The three lowest ³Pᵉ levels of Be²⁺, with all forces screened at κ = 0.15

Two electrons move in continuous space around a fixed nucleus of charge 4. In atomic units,
H = p₁²/2 + p₂²/2 − 4exp(−0.15r₁)/r₁ − 4exp(−0.15r₂)/r₂ + exp(−0.15r₁₂)/r₁₂.
The ³Pᵉ sector has L = 1, even parity and antisymmetry in the positions of 1 and 2. It has no s orbitals, so its continuum starts at E∞, the screened 2p energy of Be³⁺. Enclose its lowest levels E₁ ≤ E₂ ≤ E₃, relative to the binding energies Bₖ = E∞ − Eₖ, taking the bound on E₄ from a homotopy.

Bounds and the final ranges are rounded outwards (lower ends down, upper ends up), but Ritz values along the path to the nearest. Gaps, shortfalls and margins come from the printed numbers, unless stated otherwise.

The start. Dropping exp(−0.15r₁₂)/r₁₂ leaves H(0), two electrons in −4exp(−0.15r)/r. Counting nodes in interval arithmetic gives −1.452648460 ≤ E∞ ≤ −1.452648459. Every other orbital with l ≥ 1 lies above −0.42, and twice that exceeds E∞, so below E∞ one electron stays in 2p. Screening raises a level by between 0 and 0.6:
orbital | Coulomb | screened ≥ | Coulomb + 0.6
2p | −2.00000 | −1.45265 | −1.40000
3p | −0.88889 | −0.41047 | −0.28889
4p | −0.50000 | −0.10366 | 0.10000
5p | −0.32000 | −0.01148 | 0.28000
There is no 6p level below −0.001.
Adding E∞, the lowest ³Pᵉ levels of H(0) are at least −2.90530 (2p²), −1.86312 (2p3p), −1.55631 (2p4p), −1.46413 (2p5p) and −1.45365 (all the rest).

The homotopy. H(t) = H(0) + t exp(−0.15r₁₂)/r₁₂ increases with t, so a lower bound on a level holds for all later t. Each step picks a t at which level j is still under the known bound ρ on level j + 1, and bounds level j by Temple's inequality, Eⱼ ≥ ⟨H⟩ − σ²/(ρ − ⟨H⟩), for a function of 87 terms with variance σ². It starts from H(0)'s level 5, and rounds each bound down:
t | known | ⟨H(t)⟩ | σ² | new
0.55 | E₅ ≥ −1.45365 | −1.454438 | 5.55e-7 | E₄ ≥ −1.45515
So the index falls from 5 to 4.

The lowest Ritz values along the path, in the homotopy's space of 87 terms, with – for those above E∞:
t | E₁ | E₂ | E₃ | E₄
0 | −2.90530 | −1.86311 | −1.55630 | −1.46413
0.25 | −2.77876 | −1.80342 | −1.53438 | −1.45881
0.5 | −2.65696 | −1.74827 | −1.51496 | −1.45501
0.75 | −2.53985 | −1.69771 | −1.49808 | −1.45280
1 | −2.42738 | −1.65181 | −1.48380 | –

Temple and Lehmann. Take the bound on E₄ as ρ = −1.45515. No level lies between E₃ and ρ, so (H − E₃)(H + 1.45515) ≥ 0. Any ψ with ⟨H⟩ < −1.45515 and variance σ² then gives E₃ ≥ ⟨H⟩ − σ²/(−1.45515 − ⟨H⟩). Temple's bound uses the third Rayleigh–Ritz function, and Lehmann's the function that maximizes the right-hand side, among
ψ = AP(Ω) exp(−2r₁ − 0.75r₂) + AP(Ω − 2) exp(−3r₁ − 3r₂) − (1 ↔ 2),
where wⱼ = xⱼ + iyⱼ, A = w₁z₂ − z₁w₂, and each P(n) is any polynomial of degree n in r₁, r₂, r₁₂ (absent for n < 0). The table gives the Ritz upper bound, that function's variance, the two lower bounds, and the gap from Lehmann to Ritz.
Ω | terms | Ritz | σ² | Temple | Lehmann | gap/B₃ | seconds
1 | 4 | −0.442 | 1.18 | – | – | – | 0.06
2 | 11 | −1.4735 | 0.00590 | −1.80 | −1.65 | 5.7 | 0.2
3 | 23 | −1.4802 | 0.00438 | −1.66 | −1.523 | 1.4 | 0.3
4 | 42 | −1.4831 | 9.57e-4 | −1.518 | −1.4879 | 0.15 | 0.7
5 | 69 | −1.48367 | 2.48e-4 | −1.4924 | −1.48424 | 0.018 | 1
6 | 106 | −1.483776 | 6.50e-5 | −1.4861 | −1.483875 | 0.0032 | 2
7 | 154 | −1.483796 | 1.39e-5 | −1.48429 | −1.483812 | 5.1e-4 | 4
Up to Ω = 1 the Ritz value exceeds −1.45515, so no lower bound is given. At Ω = 3, by the unrounded values, Lehmann gives up about 6.8e-4 in ⟨H⟩ to cut σ² from 0.00438 to 0.00105. Interval arithmetic certifies −1.483812 ≤ E₃ ≤ −1.483796, and the upper bound gives the scale B₃ ≈ 0.03115.

A certificate of 10 terms:
ψ = (1 − 0.922r₂ + 0.244r₂² − 0.000597r₂r₁₂ − 0.0324r₂³ − 0.00393r₁²r₁₂ + 0.00253r₂⁴ + 0.000905r₁²r₂²) A exp(−2r₁ − 0.75r₂) + (−0.616r₁r₂ + 0.957r₂r₁₂) A exp(−3r₁ − 3r₂) − (1 ↔ 2)
has ⟨H⟩ ≈ −1.4827 and σ² ≈ 8.23e-4. Subtracting 8.23e-4/0.02755 gives E₃ ≥ −1.513, which is 0.94 B₃ short of the upper bound. Refitting without each term in turn, with unrounded coefficients, multiplies the shortfall by 3.5, 3.5, 2.9, 1.0, 2.4, 1.7, 3.4, 1.8, 1.3, 2.2.

What mattered for E₃. With the space at Ω = 6 restricted in one way at a time, the unrounded bounds lie this far from the unrounded Ritz value at Ω = 7, in units of B₃:
restriction | terms | Ritz above | Lehmann below
full space | 106 | 6.5e-4 | 0.0025
without exp(−3r₁ − 3r₂) | 84 | 0.0019 | 0.052
no r₁₂ in P | 37 | 0.014 | 1.0
even powers of r₁₂ in P | 64 | 0.0012 | 0.32
P linear in r₁₂ | 64 | 7.6e-4 | 0.044
P quadratic in r₁₂ | 83 | 6.5e-4 | 0.0037

Level 2. The lower bound on E₃, rounded down, now serves as ρ = −1.484, with
ψ = AP(Ω) exp(−2r₁ − 1.3r₂) + AP(Ω − 2) exp(−3r₁ − 3r₂) − (1 ↔ 2).
Ω | terms | Ritz | σ² | Temple | Lehmann | gap/B₂ | seconds
1 | 4 | −1.586 | 0.0734 | −2.31 | −2.22 | 3.2 | 0.1
2 | 11 | −1.645 | 0.0120 | −1.720 | −1.667 | 0.11 | 0.2
3 | 23 | −1.6511 | 0.00206 | −1.664 | −1.6531 | 0.010 | 0.5
4 | 42 | −1.65177 | 2.03e-4 | −1.6530 | −1.65194 | 8.5e-4 | 1
5 | 69 | −1.651813 | 2.05e-5 | −1.65194 | −1.651829 | 8.0e-5 | 1
6 | 106 | −1.65181659 | 1.61e-6 | −1.6518262 | −1.6518180 | 7.1e-6 | 3
7 | 154 | −1.65181679 | 1.39e-7 | −1.65181762 | −1.65181697 | 9.0e-7 | 5
At Ω = 2, by the unrounded values, Lehmann gives up about 0.0034 in ⟨H⟩ to cut σ² from 0.0120 to 0.00381. So −1.65181697 ≤ E₂ ≤ −1.65181679, and the upper bound gives the scale B₂ ≈ 0.1992.

A certificate of 9 terms:
ψ = (r₂ + 0.24r₁₂ − 0.68r₂² − 0.072r₁² − 0.13r₂r₁₂ + 0.12r₂³ − 0.019r₂⁴) A exp(−2r₁ − 1.3r₂) + (1.3 + 3.5r₂) A exp(−3r₁ − 3r₂) − (1 ↔ 2)
has ⟨H⟩ ≈ −1.65125 and σ² ≈ 0.00164. Subtracting 0.00164/0.16725 gives E₂ ≥ −1.6611, which is 0.047 B₂ short of the upper bound. Refitted without each term in turn, the shortfall grows by factors of 9.2, 5.5, 4.5, 2.7, 4.1, 1.6, 1.8, 5.1, 4.6.

Uncertified moments of three trial functions for E₂, where a cusp is the mean logarithmic slope of ψ/A at contact:
function | Ritz, Ω = 2 | Lehmann, Ω = 2 | Ritz, Ω = 7
⟨r₁⟩ = ⟨r₂⟩ | 2.582 | 2.478 | 2.759
⟨r₁₂⟩ | 4.139 | 3.953 | 4.474
⟨1/r₁₂⟩ | 0.3027 | 0.3234 | 0.2844
cusp in r₁ (Kato's value: −2) | −2.106 | −2.016 | −2.000
cusp in r₁₂ (Kato's value: 0.25) | 0.134 | 0.165 | 0.248

Level 1. The lower bound on E₂, rounded down, now serves as ρ = −1.652, with
ψ = AP(Ω) exp(−2r₁ − 2r₂) + AP(Ω − 2) exp(−4.4r₁ − 4.4r₂) − (1 ↔ 2).
Ω | terms | Ritz | σ² | Temple | Lehmann | gap/B₁ | seconds
0 | 1 | −2.379 | 0.113 | −2.54 | −2.54 | 0.17 | 0.04
1 | 3 | −2.423 | 0.0171 | −2.446 | −2.435 | 0.012 | 0.09
2 | 8 | −2.42728 | 9.05e-4 | −2.4285 | −2.42790 | 6.4e-4 | 0.2
3 | 16 | −2.427373 | 1.24e-4 | −2.42754 | −2.427465 | 9.4e-5 | 0.4
5 | 47 | −2.42738407 | 3.09e-6 | −2.4273881 | −2.4273864 | 2.4e-6 | 2
So −2.4273864 ≤ E₁ ≤ −2.42738407, and the upper bound gives the scale B₁ ≈ 0.9747.

A certificate of 8 terms:
ψ = (1 + 0.18r₁₂ + 0.16r₂² − 0.075r₁r₂ + 0.13r₂r₁₂ − 0.055r₁₂² − 0.022r₂²r₁₂ + 0.006r₁₂³) A exp(−2r₁ − 2r₂) − (1 ↔ 2)
has ⟨H⟩ ≈ −2.426808 and σ² ≈ 7.16e-4. Subtracting 7.16e-4/0.774808 gives E₁ ≥ −2.42774, which is 3.7e-4 B₁ short of the upper bound. Refitted without each term in turn, the shortfall grows by factors of 360, 13, 19, 5.7, 3.5, 3.8, 1.5, 1.7.

Where the slack in E₁ is. By quadrature, each range of the larger distance holds these shares of the Ritz function's probability and variance:
max(r₁, r₂) | probability at Ω = 3 | σ² at Ω = 2 | σ² at Ω = 3
below 0.5 | 0.1% | 15.6% | 5.6%
0.5 to 1 | 8.1% | 23.4% | 32.0%
1 to 2 | 60.6% | 31.5% | 48.5%
2 to 5 | 31.1% | 28.9% | 12.6%
above 5 | 0.1% | 0.6% | 1.3%

What the starting level buys:
start at t = 0 | steps in t | E₄ ≥ | margin over E₃'s upper bound, in B₃
E₄ ≥ −1.46413 | none | −1.46413 | 0.63
E₅ ≥ −1.45365 | 0.55 | −1.45515 | 0.92

What follows. One unit of energy is about 27.211 eV, and the approximate values come from the lower ends. The last 2 columns show how far each lower bound falls short of the best upper one, divided by that level's scale.
k | Bₖ | ≈ Bₖ in eV | H(0) | Lehmann
1 | 0.97473561 to 0.97473795 | 26.5 | 0.49 | 2.4e-6
2 | 0.19916833 to 0.19916852 | 5.42 | 1.1 | 9.0e-7
3 | 0.031147 to 0.031164 | 0.848 | 2.3 | 5.1e-4
Any fourth ³Pᵉ level is bound by at most 0.0026.